The order of the low levels of Li₂⁴⁺ beside two charges −1 (60° rhombus, R = 0.8 bohr)

Two electrons move in the continuum around fixed point charges: Li(1), X(1), Li(2) and X(2) go round a rhombus of side R, whose angle at Li(1) is 60°, where R = 0.8. In atomic units Ĥ = h₁ + h₂ + 1/r₁₂, with h = −∇²/2 − 3/r_Li(1) + 1/r_X(1) − 3/r_Li(2) + 1/r_X(2). Energies omit the Coulomb energy among the centres, −4·3/0.8 + 1/0.8 + 9/1.3856 ≈ −7.255. The point group is D2h, with Li(1) at (0.69, 0, 0), X(1) at (0, 0.40, 0), Li(2) at (−0.69, 0, 0) and X(2) at (0, −0.40, 0). Levels are numbered 1¹Ag, 2¹Ag, … in each sector. How much of their order can be proved?

Bounds are rounded outwards (lower ones down, upper ones up). Gaps come from the printed numbers.

The states of h below −0.392 are counted by the eigenvalues above 1 of its Birman–Schwinger kernel. Expanding that in 2024 Sturmians, with a bound on the rest, shows that eigenvalue number 31 is at most 0.999, so there are only 30: 8×ag + 5×b₃u + 5×b₁u + 5×b₂u + 2×b₂g + 2×b₁g + 2×b₃g + au. Gaussian orbitals |i⟩ approximate those, and b₃u + 2×ag + b₁g + b₂g + b₂u + b₁u more allow for correlation. Bounds on their residuals prove h ≥ Σ eᵢ|i⟩⟨i| − 0.392(1 − P), where P projects on all 37. These are the main ones used below, with their radius about the centre of |charge|, their mean inverse distance from each kind of centre (which shows where they sit) and their e:

orbital | √⟨r²⟩ | ⟨1/r_Li(1)⟩ | ⟨1/r_X(1)⟩ | e
1ag | 0.910 | 1.79 | 1.22 | −4.484
1b₃u | 0.978 | 1.86 | 1.10 | −4.004
1b₁u | 1.81 | 0.67 | 0.68 | −1.538
1b₂u | 1.90 | 0.64 | 0.69 | −1.461
2ag | 2.4 | 0.59 | 0.53 | −1.376
2b₃u | 2.7 | 0.55 | 0.46 | −1.174
3ag | 2.4 | 0.57 | 0.57 | −1.028
1b₂g | 2.6 | 0.49 | 0.47 | −0.959
1b₁g | 2.6 | 0.49 | 0.48 | −0.948

Without repulsion a configuration has its bare energy, the sum of its e. A state with an electron outside P is only known to lie above −4.484 − 0.392 = −4.876, a ceiling on every bound from these orbitals. Bazley's projection restores part of the repulsion: by Cauchy–Schwarz, 1/r₁₂ is at least the operator that is (Q r₁₂ Q)⁻¹ on a set Q of configurations and 0 elsewhere, so that replacement lowers every level. Here Q holds all 1369 products, and the true Ĥ in the same space gives upper bounds (26 s). Each gap is relative to the level's distance below the one-electron ion at −4.460.

level | leading configuration (uncertified) | its bare energy | lower | upper | gap
1¹Ag | (1ag)² 83% | −4.484 − 4.484 = −8.968 | −8.039 | −7.960 | 2.3%
1³B₃u | 1ag 1b₃u over 99% | −4.484 − 4.004 = −8.488 | −7.839 | −7.776 | 1.9%
1¹B₃u | 1ag 1b₃u 95% | −4.484 − 4.004 = −8.488 | −6.984 | −6.754 | 10%
2¹Ag | (1b₃u)² 80% | −4.004 − 4.004 = −8.008 | −6.772 | −6.560 | 10%
1³B₁u | 1ag 1b₁u 95% | −4.484 − 1.538 = −6.022 | −5.467 | −5.425 | 4.4%
1¹B₁u | 1ag 1b₁u 91% | −4.484 − 1.538 = −6.022 | −5.428 | −5.378 | 5.4%
1³Ag | 1ag 2ag 95% | −4.484 − 1.376 = −5.860 | −5.414 | −5.378 | 3.9%
1³B₂u | 1ag 1b₂u 93% | −4.484 − 1.461 = −5.945 | −5.411 | −5.360 | 5.7%
1¹B₂u | 1ag 1b₂u 90% | −4.484 − 1.461 = −5.945 | −5.381 | −5.324 | 6.6%
3¹Ag | 1ag 2ag 88% | −4.484 − 1.376 = −5.860 | −5.380 | −5.330 | 5.7%
2³B₃u | 1ag 2b₃u 91% | −4.484 − 1.174 = −5.658 | −5.257 | −5.216 | 5.4%
2¹B₃u | 1ag 2b₃u 82% | −4.484 − 1.174 = −5.658 | −5.249 | −5.202 | 6.3%
1¹B₂g | 1ag 1b₂g 63% | −4.484 − 0.959 = −5.443 | −5.081 | −5.040 | 7.1%
2³Ag | 1ag 3ag 83% | −4.484 − 1.028 = −5.512 | −5.072 | −5.028 | 7.7%
1³B₂g | 1ag 1b₂g 65% | −4.484 − 0.959 = −5.443 | −5.071 | −5.029 | 7.4%
4¹Ag | 1ag 3ag 77% | −4.484 − 1.028 = −5.512 | −5.060 | −5.005 | 10%
1¹B₁g | 1ag 1b₁g 72% | −4.484 − 0.948 = −5.432 | −5.059 | −5.013 | 8.3%
1³B₁g | 1ag 1b₁g 75% | −4.484 − 0.948 = −5.432 | −5.052 | −5.006 | 8.4%

The same calculation puts every other level at −4.964 or above, so exactly 10·1 + 8·3 = 34 states lie lower, counting each level's spin and spatial degeneracy. The proved order is 1¹Ag < 1³B₃u < {1¹B₃u, 2¹Ag} < {1³B₁u, 1¹B₁u, 1³Ag, 1³B₂u, 1¹B₂u, 3¹Ag} < {2³B₃u, 2¹B₃u} < {1¹B₂g, 2³Ag, 1³B₂g, 4¹Ag, 1¹B₁g, 1³B₁g}, with chains of overlapping enclosures in braces. Within braces, 1³B₁u lies below 1³Ag, 1³B₂u, 1¹B₂u and 3¹Ag.

Separate Temple–Lehmann bounds with correlated Gaussians narrow 1¹Ag to [−7.963253, −7.963172], 1³B₃u to [−7.7780877, −7.7780344], 1¹B₃u to [−6.775286, −6.775003] and 2¹Ag to [−6.57893, −6.57872]. That sharpens the order to 1¹Ag < 1³B₃u < 1¹B₃u < 2¹Ag < {1³B₁u, 1¹B₁u, 1³Ag, 1³B₂u, 1¹B₂u, 3¹Ag} < {2³B₃u, 2¹B₃u} < {1¹B₂g, 2³Ag, 1³B₂g, 4¹Ag, 1¹B₁g, 1³B₁g}. Within braces, 1³B₁u lies below 1³Ag, 1³B₂u, 1¹B₂u and 3¹Ag.

Where one configuration makes up at least half of both a triplet and a singlet of the same symmetry, the best of these enclosures test Hund's rule. The means are those of the pure configuration in each spin:

configuration | levels | ⟨r₁₂⟩ | ⟨1/r₁₂⟩ | singlet − triplet | lower level
1ag 1b₃u | 1³B₃u, 1¹B₃u | 1.63, 0.750 | 0.668, 1.84 | [1.0027484, 1.0030847] | triplet
1ag 1b₁u | 1³B₁u, 1¹B₁u | 1.93, 1.82 | 0.611, 0.700 | [−0.003, 0.089] | undecided
1ag 2ag | 1³Ag, 3¹Ag | 2.38, 2.36 | 0.489, 0.566 | [−0.002, 0.084] | undecided
1ag 1b₂u | 1³B₂u, 1¹B₂u | 2.00, 1.90 | 0.592, 0.666 | [−0.021, 0.087] | undecided
1ag 2b₃u | 2³B₃u, 2¹B₃u | 2.63, 2.61 | 0.458, 0.516 | [−0.033, 0.055] | undecided
1ag 3ag | 2³Ag, 4¹Ag | 2.34, 2.32 | 0.527, 0.577 | [−0.032, 0.067] | undecided
1ag 1b₂g | 1³B₂g, 1¹B₂g | 2.56, 2.54 | 0.474, 0.500 | [−0.052, 0.031] | undecided
1ag 1b₁g | 1³B₁g, 1¹B₁g | 2.57, 2.56 | 0.473, 0.499 | [−0.053, 0.039] | undecided